Temple and Schur bounds for Cu₄Cr₂ as a ring of 6

Sites 1, 4 are Cr³⁺ (s = 3/2); sites 2, 3, 5, 6 are Cu²⁺ (s = 1/2). H = Σ J Sᵢ·Sⱼ over 6 bonds (model values, cm⁻¹):
J = 40 on 2–3
J = 35 on 5–6
J = 24 on 3–4
J = 20 on 1–2, 4–5
J = 16 on 1–6
Bound E(S), the lowest energy of total spin S, and find the ground state's spin.

Bounds are rounded outwards (lower ones down, upper ones up), and the squared elements w and the terms of Schur's sum are rounded up. Errors and differences come from the printed numbers.

With S(…) summing spins, H is H₀ = 16 S₁·S(2,6) + 20 S(3,5)·S₄ plus V = 4 S₁·S₂ + 40 S₂·S₃ + 4 S₃·S₄ + 35 S₅·S₆. If S(2,6), S(1,2,6), S(3,5) and S(3,4,5) have spins a, b, c and d, H₀ has Kambe's levels ε = −8 a(a+1) + 8 b(b+1) − 10 c(c+1) + 10 d(d+1) − 67.5. Piece by piece,
  4 S₂·S(1,3) ≥ −4×(1/2)×(2 + 1) = −6
  4 S₃·S(2,4) ≥ −4×(1/2)×(2 + 1) = −6
  32 S₂·S₃ ≥ −32×(1/2)×(1/2 + 1) = −24
  35 S₅·S₆ ≥ −35×(1/2)×(1/2 + 1) = −26.25
Pairs in several pieces get their full J: 32 + 2×4 = 40 on 2–3. So V ≥ −6 − 6 − 24 − 26.25 = −62.25.

By Weyl, a sector's nth level is at least its nth ε − 62.25; ρ is this bound for n = 2. Its first Kambe state has ⟨H⟩ = η ≥ E, where each bond of V adds J × projection factors × the dot product of the groups it joins. V's squared elements w to other states follow from 6j symbols, and only nonzero ones are listed. Temple gives E ≥ η − Σw/(ρ − η) if η < ρ. The Schur complement gives E ≥ L if L < ρ and Σ w/(ε − 62.25 − L) ≤ η − L.

S = 0, 6 multiplets: (a, b, c, d) = (1, 1/2, 1, 1/2) at ε = −90, (1, 3/2, 1, 3/2) at −36, (0, 3/2, 1, 3/2) at −20, (1, 3/2, 0, 3/2) at −16, …
  η = −90 + 4×(1/2)×(−5/2) + 40×(−1/3)×(−1/3)×(−3/4) + 4×(1/2)×(−5/2) + 35×(−1/3)×(−1/3)×(−3/4) = −106.25, and ρ = −98.25.
  To (1, 3/2, 1, 3/2) at −36: w = (40 + 35)²×25/288 < 488.29
  To (0, 3/2, 1, 3/2) at −20: w = (40 − 35)²×5/96 < 1.3021
  To (1, 3/2, 0, 3/2) at −16: w = (40 − 35)²×5/96 < 1.3021
  To (0, 3/2, 0, 3/2) at 0: w = (40 + 35)²×1/32 < 175.79
  Temple: E ≥ −106.25 − 666.6842/8 ≥ −189.6, worse than Weyl's −152.25.
  Schur: L = −126.4 works, as 488.29/28.15 + 1.3021/44.15 + 1.3021/48.15 + 175.79/64.15 ≤ 17.347 + 0.03 + 0.028 + 2.741 = 20.146 ≤ 20.15.

S = 1, 14 multiplets: (a, b, c, d) = (1, 1/2, 1, 1/2) at ε = −90, (1, 3/2, 1, 1/2) at −66, (1, 1/2, 1, 3/2) at −60, (0, 3/2, 1, 1/2) at −50, …
  η = −90 + 4×(1/2)×(−5/2) + 40×(−1/3)×(−1/3)×(1/4) + 4×(1/2)×(−5/2) + 35×(−1/3)×(−1/3)×(1/4) = −1175/12, between −97.92 and −97.91, and ρ = −128.25.
  To (1, 3/2, 1, 1/2) at −66: w = (40 + 35)²×5/324 < 86.81
  To (1, 1/2, 1, 3/2) at −60: w = (40 + 35)²×5/324 < 86.81
  To (0, 3/2, 1, 1/2) at −50: w = (40 − 35)²×1/108 < 0.2315
  To (1, 1/2, 0, 3/2) at −40: w = (40 − 35)²×1/108 < 0.2315
  To (1, 3/2, 1, 3/2) at −36: w = (40 + 35)²×125/2592 < 271.3
  To (0, 3/2, 1, 3/2) at −20: w = (40 − 35)²×25/864 < 0.7234
  To (1, 3/2, 0, 3/2) at −16: w = (40 − 35)²×25/864 < 0.7234
  To (0, 3/2, 0, 3/2) at 0: w = (40 + 35)²×5/288 < 97.66
  Temple fails, as η ≥ ρ.
  Schur: L = −133.1 works, as 86.81/4.85 + 86.81/10.85 + 0.2315/20.85 + 0.2315/30.85 + 271.3/34.85 + 0.7234/50.85 + 0.7234/54.85 + 97.66/70.85 ≤ 17.9 + 8.01 + 0.02 + 0.01 + 7.79 + 0.02 + 0.02 + 1.38 = 35.15 ≤ 35.18.

S = 2, 15 multiplets: (a, b, c, d) = (1, 3/2, 1, 1/2) at ε = −66, (1, 1/2, 1, 3/2) at −60, (0, 3/2, 1, 1/2) at −50, (1, 1/2, 0, 3/2) at −40, …
  η = −66 + 4×(1/2)×(−1) + 40×(2/15)×(−1/3)×(3/4) + 4×(1/2)×(−5/2) + 35×(−1/3)×(2/15)×(3/4) = −75.5, and ρ = −122.25.
  To (1, 1/2, 1, 3/2) at −60: w = (40 + 35)²×25/576 < 244.2
  To (0, 3/2, 1, 1/2) at −50: w = (15×4 − 40 + 35)²×1/240 < 12.61
  To (1, 1/2, 0, 3/2) at −40: w = (40 − 35)²×5/192 < 0.6511
  To (1, 3/2, 1, 3/2) at −36: w = (40 + 35)²×1/90 = 62.5
  To (1, 5/2, 1, 1/2) at −26: w = (40 + 35)²×1/100 = 56.25
  To (0, 3/2, 1, 3/2) at −20: w = (40 − 35)²×1/24 < 1.042
  To (1, 3/2, 0, 3/2) at −16: w = (40 − 35)²×1/150 < 0.1667
  To (0, 3/2, 0, 3/2) at 0: w = (40 + 35)²×1/40 < 140.7
  To (1, 5/2, 1, 3/2) at 4: w = (40 + 35)²×7/320 < 123.1
  To (1, 5/2, 0, 3/2) at 24: w = (40 − 35)²×21/1600 < 0.3282
  Temple fails, as η ≥ ρ.
  Schur: L = −127.9 works, as 244.2/5.65 + 12.61/15.65 + 0.6511/25.65 + 62.5/29.65 + 56.25/39.65 + 1.042/45.65 + 0.1667/49.65 + 140.7/65.65 + 123.1/69.65 + 0.3282/89.65 ≤ 43.23 + 0.81 + 0.03 + 2.11 + 1.42 + 0.03 + 0.01 + 2.15 + 1.77 + 0.01 = 51.57 ≤ 52.4.

S = 3, 11 multiplets: (a, b, c, d) = (1, 3/2, 1, 3/2) at ε = −36, (1, 5/2, 1, 1/2) at −26, (0, 3/2, 1, 3/2) at −20, (1, 3/2, 0, 3/2) at −16, …
  η = −36 + 4×(1/2)×(−1) + 40×(2/15)×(2/15)×(9/4) + 4×(1/2)×(−1) + 35×(2/15)×(2/15)×(9/4) = −37, and ρ = −88.25.
  To (1, 5/2, 1, 1/2) at −26: w = (40 + 35)²×1/32 < 175.8
  To (0, 3/2, 1, 3/2) at −20: w = (25×4 + 2×40 − 2×35)²×3/2000 = 18.15
  To (1, 3/2, 0, 3/2) at −16: w = (2×40 + 25×4 − 2×35)²×3/2000 = 18.15
  To (1, 1/2, 1, 5/2) at −10: w = (40 + 35)²×1/32 < 175.8
  To (0, 3/2, 0, 3/2) at 0: w = (40 + 35)²×9/400 < 126.6
  To (1, 5/2, 1, 3/2) at 4: w = (40 + 35)²×4/625 = 36
  To (1, 3/2, 1, 5/2) at 14: w = (40 + 35)²×4/625 = 36
  To (1, 5/2, 0, 3/2) at 24: w = (40 − 35)²×3/125 = 0.6
  To (0, 3/2, 1, 5/2) at 30: w = (40 − 35)²×3/125 = 0.6
  To (1, 5/2, 1, 5/2) at 54: w = (40 + 35)²×81/10000 < 45.57
  Temple fails, as η ≥ ρ.
  Schur: L = −92.9 works, as 175.8/4.65 + 18.15/10.65 + 18.15/14.65 + 175.8/20.65 + 126.6/30.65 + 36/34.65 + 36/44.65 + 0.6/54.65 + 0.6/60.65 + 45.57/84.65 ≤ 37.81 + 1.71 + 1.24 + 8.52 + 4.14 + 1.04 + 0.81 + 0.02 + 0.01 + 0.54 = 55.84 ≤ 55.9.

Diagonalization certifies −116.84 ≤ E(0) ≤ −116.83. Errors from that upper end, relative to η − E ≈ −106.25 + 116.83 = 10.58, with Schur and Ritz keeping the lowest Kambe states exactly:
  Weyl: ≥ −152.25 (335%)
  Temple: ≥ −189.6 (688%)
  1 state: ≥ −126.4 (90%), ≤ −106.25 (100%)
  2 states: ≥ −119.8 (28%), ≤ −113.3 (33%)
  3 states: ≥ −119.8 (28%), ≤ −113.3 (33%)
  5 states: ≥ −117.04 (2.0%), ≤ −116.36 (4.4%)
With the true second level, about −50.429, in place of ρ, Temple's formula would give −106.25 − 666.6842/55.821 ≈ −118.2, an error of 13%.

For other spins Weyl gives E(4) ≥ −58.25 from (1, 5/2, 1, 3/2), E(5) ≥ −8.25 from (1, 5/2, 1, 5/2). That leaves S = 0, 1 and 2 open. With every sector diagonalized, E(0) ≤ −116.83 and any other spin has E ≥ −112.18, so 0 is lowest, by at least 4.65 cm⁻¹.